Matching powers in a factorization for a sextic single well

(a) A particle on the line has H = −d²/dx² + V with V = 4x⁶ + 12x⁴ + 8x³ + 15x²/4 + 12x (ħ²/2m = 1). E₀ is its lowest energy. Choose the factorization so as to cancel as much of V as possible. Does it give E₀ exactly?
(b) As in (a), with V = 4x⁶ + 12x⁴ + 8x³ + 9x²/2 + 12x.

Bounds are rounded outwards (lower ones down, upper ones up). Gaps and percentages come from the rounded numbers as printed.

(a) For real W(x), integrating ‖ψ′ + Wψ‖² by parts gives H = A†A + U, with A = d/dx + W and U = V + W′ − W². As A†A ≥ 0, E₀ ≥ inf U, and a number lies under U if the difference can be written with no negative term. Take W = ax³ + bx² + kx + s, and cancel the coefficients in U of
  x⁶: 4 − a² = 0, take a = 2
  x⁵: −2ab = −4b = 0, so b = 0
  x⁴: −2ak − b² + 12 = 12 − 4k = 0, so k = 3
  x³: −2as − 2bk + 8 = 8 − 4s = 0, so s = 2

With W = 2x³ + 3x + 2,
  W′ = 6x² + 3 and W² = 4x⁶ + 12x⁴ + 8x³ + 9x² + 12x + 4
  U = 3x²/4 − 1
  U + 1 = 3x²/4 ≥ 0
so E₀ ≥ −1, though not with equality, as U isn't constant.

It pays to cancel less. For W = 39x³/20 + 61x/20 + 39/20,
  W′ = 117x²/20 + 61/20 and W² = 1521x⁶/400 + 2379x⁴/200 + 1521x³/200 + 3721x²/400 + 2379x/200 + 1521/400
  U = 79x⁶/400 + 21x⁴/200 + 79x³/200 + 119x²/400 + 21x/200 − 301/400
  U + 39/50 = (441/4400)(x + 11/21)² + (79/400)x²(x² − 1/2)² + (121/400)x²(x + 79/121)² + 3669x²/193600 ≥ 0
so E₀ ≥ −39/50 = −0.78.

Upper bound. The mean energy of any trial state is at least E₀. Take ψ = φ = e^(−5(x + 1/2)²/2), so that ψ′/φ = −5x − 5/2. Averaging over the normalized φ², x is Gaussian with mean −1/2 and variance 1/10, so ⟨x⟩ = −1/2, ⟨x²⟩ = 7/20, ⟨x³⟩ = −11/40, ⟨x⁴⟩ = 97/400 and ⟨x⁶⟩ = 379/1600. Then
  kinetic = ⟨25x² + 25x + 25/4⟩ = 35/4 − 25/2 + 25/4 = 5/2
  potential = ⟨4x⁶ + 12x⁴ + 8x³ + 15x²/4 + 12x⟩ = 379/400 + 291/100 − 11/5 + 21/16 − 6 = −303/100
and E₀ ≤ 5/2 − 303/100 = −53/100 = −0.53.

So −0.780 ≤ E₀ ≤ −0.530, a gap of 4.8% of the zero-point energy (5.24). Numerically (uncertified) E₀ ≈ −0.7452. On the same scale the lower bounds −1.000 and −0.780 miss it by 4.9% and 0.66%, and the upper by 4.1%.

(b) Take W = ax³ + bx² + kx + s, and cancel the coefficients in U of
  x⁶: 4 − a² = 0, take a = 2
  x⁵: −2ab = −4b = 0, so b = 0
  x⁴: −2ak − b² + 12 = 12 − 4k = 0, so k = 3
  x³: −2as − 2bk + 8 = 8 − 4s = 0, so s = 2

With W = 2x³ + 3x + 2,
  W′ = 6x² + 3 and W² = 4x⁶ + 12x⁴ + 8x³ + 9x² + 12x + 4
  U = 3x²/2 − 1
  U + 1 = 3x²/2 ≥ 0
so E₀ ≥ −1, though not with equality, as U isn't constant.

Upper bound. Take ψ = φ = e^(−3(x + 1/2)²), so that ψ′/φ = −6x − 3. Averaging over the normalized φ², x is Gaussian with mean −1/2 and variance 1/12, so ⟨x⟩ = −1/2, ⟨x²⟩ = 1/3, ⟨x³⟩ = −1/4, ⟨x⁴⟩ = 5/24 and ⟨x⁶⟩ = 13/72. Then
  kinetic = ⟨36x² + 36x + 9⟩ = 12 − 18 + 9 = 3
  potential = ⟨4x⁶ + 12x⁴ + 8x³ + 9x²/2 + 12x⟩ = 13/18 + 5/2 − 2 + 3/2 − 6 = −59/18
and E₀ ≤ 3 − 59/18 = −5/18 < −0.27.

So −1.00 ≤ E₀ ≤ −0.27, a gap of 14% of the zero-point energy (5.15). Numerically (uncertified) E₀ ≈ −0.500. On the same scale the lower bound misses it by 9.7%, and the upper by 4.5%.